Three proposed lower bounds for 6 electrons (4 up, 2 down) in a 2D trap

In the 2D continuum and in oscillator units, 6 electrons (4 up, 2 down) have H = Σ (pᵢ² + rᵢ²)/2 + Σ 0.3/rᵢⱼ, with 15 pairs. E is the lowest energy.
Test these claims.
(a) Keep 0.8 of the trap with the kinetic energy, which scales the energy without repulsion, 11, and 0.2 with the repulsion, for a classical minimum: E ≥ 11·√0.8 + 0.2^(1/3)·6.75/1.8^(1/3).
(b) Use 1/r ≥ 3/(2·2.2) − r²/(2·2.2³). Each electron's 5 partners reduce its spring constant by 1.5/2.2³, and the terms rᵢ·rⱼ average to zero, so E ≥ 11·√(1 − 1.5/2.2³) + 6.75/2.2.
(c) Use 1/r ≥ 3/(2·2.2) − r²/(2·2.2³). An antisymmetric state of 6 fermions needs 8 quanta, so E ≥ 1 + 13·√(1 − 1.8/2.2³) + 6.75/2.2.

Final and intermediate bounds are rounded outwards (lower ones down, upper ones up) unless marked otherwise, with their coefficients rounded in the safe direction. Gaps come from the printed bounds.

1. A determinant. Fill the unit oscillator's orbitals, labelled by right and left circular quanta: (0,0) (1,0) (0,1) (2,0) for spin up; (0,0) (1,0) for spin down. The pair distribution follows from the form factors ⟨a|e^(ik·r)|b⟩, quoted without e^(−x/2), where x = k²/2. Each mode contributes the Laguerre polynomial Lₙ(y) on the diagonal, and the squared modulus (m!/n!)y^(n−m)[Lₘ^(n−m)(y)]² between m < n quanta, with y = x/2. The squared form factors between different orbitals are x/2 for (0,0)(1,0), (0,0)(0,1); x²/8 for (0,0)(2,0); x²/4 for (1,0)(0,1); x − x²/2 + x³/16 for (1,0)(2,0); x³/16 for (0,1)(2,0).
The diagonal form factors sum to 6 − 5x/2 + x²/8, whose square is 36 − 30x + 31x²/4 − 5x³/8 + x⁴/64.
Exchange removes the sum of all squared moduli, 4 + 3x²/2 + x⁴/64 (spin up) and 2 + x²/4 (spin down).
Halving the rest, Σ⟨e^(ik·rᵢⱼ)⟩ = (15 − 15x + 3x² − 5x³/16)e^(−x). By Fourier transformation, xʲe^(−x) adds to ⟨rˢ⟩ the Gaussian's value times (−s/2)(1 − s/2)…(j − 1 − s/2).
In Σ⟨1/rᵢⱼ⟩ the powers of x count as 1, 1/2, 3/4, 15/8 times √(π/2), which gives (15 − 15/2 + 9/4 − 75/128)·√(π/2) ≤ 11.486.
No particle can lose a quantum, so the centre of mass is in its ground state, and the relative motion has the oscillator energy 5 + 5 = 10, half of it kinetic.

2. The upper bound. Stretching only the relative coordinates by t gives ⟨H⟩ ≤ 1 + 5/t² + 5t² + 3.4458/t. At t = 1.08, E ≤ 14.310.

3. A bound that holds. 1/r is convex in r², so 1/r ≥ 3/(2d) − r²/(2d³) for any d > 0, which leaves a solvable oscillator. The sum of rᵢⱼ² is the particle number times the sum of squared distances from the centre of mass, so only the relative modes soften, to a frequency Ω. Here Ω² = 1 − 1.8/d³ and the constant is 6.75/d. Filling shells, the relative modes give at least 10Ω. At and near the optimized d:
d = 1.9: Ω = √(1 − 1.8/1.9³) ≥ 0.8588 and E ≥ 1 + 10·0.8588 + 6.75/1.9 ≥ 13.140
d = 2.1: Ω = √(1 − 1.8/2.1³) ≥ 0.8975 and E ≥ 1 + 10·0.8975 + 6.75/2.1 ≥ 13.189
d = 2.6: Ω = √(1 − 1.8/2.6³) ≥ 0.9474 and E ≥ 1 + 10·0.9474 + 6.75/2.6 ≥ 13.070

4. The claims.
(a) comes to 13.083 (rounded down), and is sound. The trap is at least Σ rᵢⱼ²/12, and each of the 15 terms 0.2r²/12 + 0.3/r is bounded by its own minimum.
(b) comes to about 13.264, which the bounds here don't decide. The argument fails. Σ rᵢ·rⱼ over pairs can be as low as −Σ rᵢ²/2, which replaces 5 by 6 for the relative modes.
(c) comes to 15.918 (rounded down), and is false: the trial state lies at least 1.608 below it. The spatial function is antisymmetric only within the 4 up and the 2 down, which needs five quanta.

Result: 13.189 ≤ E ≤ 14.310. Relative to the trial energy's rise above the free level, 14.310 − 11 = 3.31, the gaps are 33.9% (tangent) and 37.1% (claim (a)).